Lowest level of a polyomino of 13 squares with free and hard walls

· A B · ·
· C D E F
G H I · ·
J K L · ·
M · · · ·

In the union of these 13 unit squares, a particle has the energy ∫|∇ψ|² + ∮αψ², so that ∂ψ/∂n + αψ = 0 on the boundary. Here α = ∞ (hard, ψ = 0) along the bottom of M; and α = 0 (free, or Neumann) on every other wall. Bound the lowest eigenvalue λ, in the continuum. Then bound the probabilities of some well-occupied squares.

Bounds, including those on probabilities, are rounded outwards (lower ones down, upper ones up). Gaps and the probabilities' ranges come from the printed bounds.

Along a straight run of squares, the energy per unit probability is at least the lowest level of an interval with the same length and end coefficients.

direction | runs | length | α at the ends | level ≥
along x | AB | 2 | 0, 0 | 0
along x | CDEF | 4 | 0, 0 | 0
along x | GHI, JKL | 3 | 0, 0 | 0
along x | M | 1 | 0, 0 | 0
along y | ACHK, BDIL | 4 | 0, 0 | 0
along y | E, F | 1 | 0, 0 | 0
along y | GJM | 3 | 0, ∞ | 0.2741

No square's two runs are cheaper than A's, so slicing gives only λ ≥ 0.

From above, try a piecewise bilinear ψ with these corner values:

 · 19 19 19  ·  ·
 · 18 18 19 20 20
14 16 17 18 20 20
12 13 15 16  ·  ·
 7  9 14 15  ·  ·
 0  0  ·  ·  ·  ·

Summed over A to M, ∫|∇ψ|² = (6 + 4 + 16 + 12 + 16 + 0 + 52 + 52 + 30 + 136 + 120 + 12 + 394)/6 = 425/3 and ∫ψ² = (12324 + 12658 + 10720 + 11670 + 13348 + 14400 + 6832 + 8398 + 9816 + 3850 + 5910 + 8106 + 772)/36 = 29701/9. So λ ≤ 1275/29701 ≤ 0.04293.

Hersch's method gives each shared edge its own number p, and adds p∫ψ² over that edge to the energy on one side and −p∫ψ² on the other, which changes nothing in total. Each square then separates into intervals with these Robin coefficients at their ends (α at walls), and λ is at least the lowest square's level. The table gives each interval's two coefficients and its ground state, with rounded constants and coordinates measured within the square, and adds up the exact levels, each rounded down.

square | x ends: ground state | y ends: ground state | level ≥
A | (0, −0.017): cosh(0.131x) | (0.055, 0): cos(0.232(1−y)) | −0.0171 + 0.0540 = 0.0369
B | (0.017, 0): cos(0.130(1−x)) | (0.021, 0): cos(0.144(1−y)) | 0.0169 + 0.0208 = 0.0377
C | (0, −0.039): cosh(0.199x) | (0.142, −0.055): cos(0.277y − 0.47) | −0.0396 + 0.0769 = 0.0373
D | (0.039, −0.079): cosh(0.209x + 0.19) | (0.107, −0.021): cos(0.285y − 0.36) | −0.0437 + 0.0814 = 0.0377
E | (0.079, −0.038): cos(0.194x − 0.39) | (0, 0): 1 | 0.0374
F | (0.038, 0): cos(0.194(1−x)) | (0, 0): 1 | 0.0375
G | (0, −0.157): cosh(0.407x) | (0.218, 0): cos(0.451(1−y)) | −0.1656 + 0.2030 = 0.0374
H | (0.157, −0.082): cos(0.246x − 0.57) | (0.138, −0.142): cosh(0.154y + 1.5) | 0.0606 − 0.0237 = 0.0369
I | (0.082, 0): cos(0.283(1−x)) | (0.073, −0.107): cosh(0.206y + 0.37) | 0.0798 − 0.0423 = 0.0375
J | (0, −0.355): cosh(0.633x) | (0.987, −0.218): cos(0.662y − 0.98) | −0.4013 + 0.4381 = 0.0368
K | (0.355, −0.117): cos(0.426x − 0.69) | (0, −0.138): cosh(0.380y) | 0.1818 − 0.1446 = 0.0372
L | (0.117, 0): cos(0.336(1−x)) | (0, −0.073): cosh(0.274y) | 0.1125 − 0.0749 = 0.0376
M | (0, 0): 1 | (∞, −0.987): sin(0.197y) | 0.0388

Hence λ ≥ 0.0368, set by J. Subdividing tightens this. Each row below uses the optimal p on its grid for the lower bound, and Rayleigh–Ritz with piecewise biquadratic functions for the upper one. Graded parts grow as 1:3:5:… from both ends.

parts per side | numbers p | functions | lower | upper | gap/upper | time
1 | 16 | 70 | 0.0374 | 0.0399 | 6.3% | 10 ms
2 equal | 84 | 244 | 0.0385 | 0.0396 | 2.8% | 20 ms
4 graded | 376 | 904 | 0.03912 | 0.03942 | 0.76% | 40 ms
8 graded | 1584 | 3472 | 0.039310 | 0.039388 | 0.20% | 0.2 s
16 graded | 6496 | 13600 | 0.039363 | 0.039384 | 0.053% | 0.8 s

Add a potential ±v where the ground state has probability P. As a trial state it gives λ(±v) ≤ λ ± vP, so with λ ≤ 0.039384, Hersch's lower bounds on λ(+v) and λ(−v) confine P.

place | v | λ(+v) ≥ | λ(−v) ≥ | proved range of P | best trial state
F | 0.01 | 0.040538 | 0.038126 | 11.5% to 12.6% | 12.1%
E | 0.02 | 0.041551 | 0.037098 | 10.8% to 11.5% | 11.1%
B | 0.02 | 0.041419 | 0.037239 | 10.1% to 10.8% | 10.4%
A | 0.02 | 0.041358 | 0.037296 | 9.8% to 10.5% | 10.2%